Ground-state phase diagram of the lattice gas on the square lattice

The infinite square lattice consists of the integer points (x, y), with metric R² = x² + y². Each site has an occupation n = 0 or 1, and H = Σ V nᵢnⱼ + Σ Y nᵢnⱼnₖnₗ − Σ μ nᵢ, counting each pair once, with couplings labelled by symmetry class. Y acts on every image of the square (0,0), (1,0), (0,1), (1,1) (1 per site).

class | R² | example | pairs per site
1 | 1 | (0,0) to (1,0) | 2
2 | 2 | (0,0) to (1,1) | 2

Bound the ground-state energy per site, E₀, for all real V₁, V₂, Y and μ.

With spatial averages θ = ⟨n⟩, P = ⟨nᵢnⱼ⟩ and U = ⟨nᵢnⱼnₖnₗ⟩, the energy per site is E = −μθ + 2V₁P₁ + 2V₂P₂ + YU. An inequality that holds in every state of a small cluster can be averaged over all the cluster's symmetry images. That makes it a linear constraint on these moments in any configuration, periodic or not. Below, a, b, c, … are the values on a cluster's sites, in order, and brackets give the classes of their pairs.

On the square a (0,0), b (1,0), c (0,1), d (1,1) [ad, bc in class 2; abcd in U], ⟨bc(1−d) + abd(1−c) + ad(1−b) + bcd(1−a)⟩ = 2P₂ − 2U, so L₁ = P₂ − U ≥ 0.
On the square a (0,0), b (1,0), c (0,1), d (1,1), add these lines, whose means follow the arrows:
  ab + ac + bd + cd → 4P₁
  −4abcd → −4U
Over 2⁴ states the least sum is 0, so L₂ = P₁ − U ≥ 0.
On the sites of L₂, add:
  2(a + b + c + d) → 8θ
  −(ab + ac + bd + cd) → −4P₁
  −4(ad + bc) → −8P₂
  4abcd → 4U
Over 2⁴ states the least sum is 0, so L₃ = 2θ − P₁ − 2P₂ + U ≥ 0.
On the sites of L₂, add:
  a + b + c + d → 4θ
  −2(ab + ac + bd + cd) → −8P₁
  ad + bc → 2P₂
  2abcd → 2U
Over 2⁴ states the least sum is 0, so L₄ = 2θ − 4P₁ + P₂ + U ≥ 0.
On the sites of L₂, add:
  −(a + b + c + d) → −4θ
  ab + ac + bd + cd → 4P₁
  ad + bc → 2P₂
  −3abcd → −3U
Over 2⁴ states the least sum is −1, so L₅ = 1 − 4θ + 4P₁ + 2P₂ − 3U ≥ 0.
On the square a (0,0), b (1,0), c (0,1), d (1,1) [ab, ac, bd, cd in class 1; ad, bc in 2; abcd in U], L₆ = ⟨a(1−b)(1−c)(1−d) + (1−a)(1−c)(1−d) + (1−a)(1−b)(1−d) + (1−a)(1−b)(1−c)⟩ = 3 − 8θ + 4P₁ + 2P₂ − U ≥ 0.

These, with the obvious U ≥ 0, enclose a polytope with 6 vertices. As E is linear, its least value at a vertex bounds E₀ from below.

vertex | k with Lₖ = 0 | θ | P₁ | P₂ | U | E
I | 1, 2, 3, 4, 5, 6 | 1 | 1 | 1 | 1 | 2V₁ + 2V₂ + Y − μ
II | 1, 2, 3, 4 | 0 | 0 | 0 | 0 | 0
III | 1, 4, 5, 6 | 1/2 | 1/4 | 0 | 0 | (V₁ − μ)/2
IV | 2, 3, 5, 6 | 1/2 | 0 | 1/2 | 0 | (2V₂ − μ)/2
V | 3, 4, 6 | 3/4 | 1/2 | 1/2 | 0 | (4V₁ + 4V₂ − 3μ)/4
VI | 1, 2, 5 | 1/4 | 0 | 0 | 0 | −μ/4

Periodic structures realize these:
I: the full lattice.
II: the empty lattice.
III: particles only where y ≡ 0 mod 2 (2-site cell).
IV: particles only where x + y ≡ 0 mod 2 (2-site √2×√2 cell).
V: vacancies only at (0,0), with periods (2,0), (0,2) (4-site 2×2 cell).
VI: particles only at (0,0), with periods (2,0), (0,2) (4-site 2×2 cell).

As all 6 are realized, the bound is always exact. A realized vertex is a ground state wherever no adjacent vertex (in brackets) is lower, for example:
IV: 4V₁ + 2V₂ + 2Y ≥ μ (I), μ ≥ 2V₂ (II), V₁ ≥ 2V₂ (III), 4V₁ ≥ μ (V), μ ≥ 4V₂ (VI).
V: 4V₁ + 4V₂ + 4Y ≥ μ (I), 3μ ≥ 4V₁ + 4V₂ (II), μ ≥ 2V₁ + 4V₂ (III), μ ≥ 4V₁ (IV).
VI: 8V₁ + 8V₂ + 4Y ≥ 3μ (I), μ ≥ 0 (II), 2V₁ ≥ μ (III), 4V₂ ≥ μ (IV).

The last table starts from the box in which each moment has its own range, and admits the Lₖ by cluster size. It counts the region's vertices and those that a structure realizes. The searches whose results were kept took 0.05 s, with candidate clusters and inequalities already listed.

inequalities | vertices | realized | relative volume
none | 16 | 2 | 192
up to 4 sites | 6 | 6 | 1.00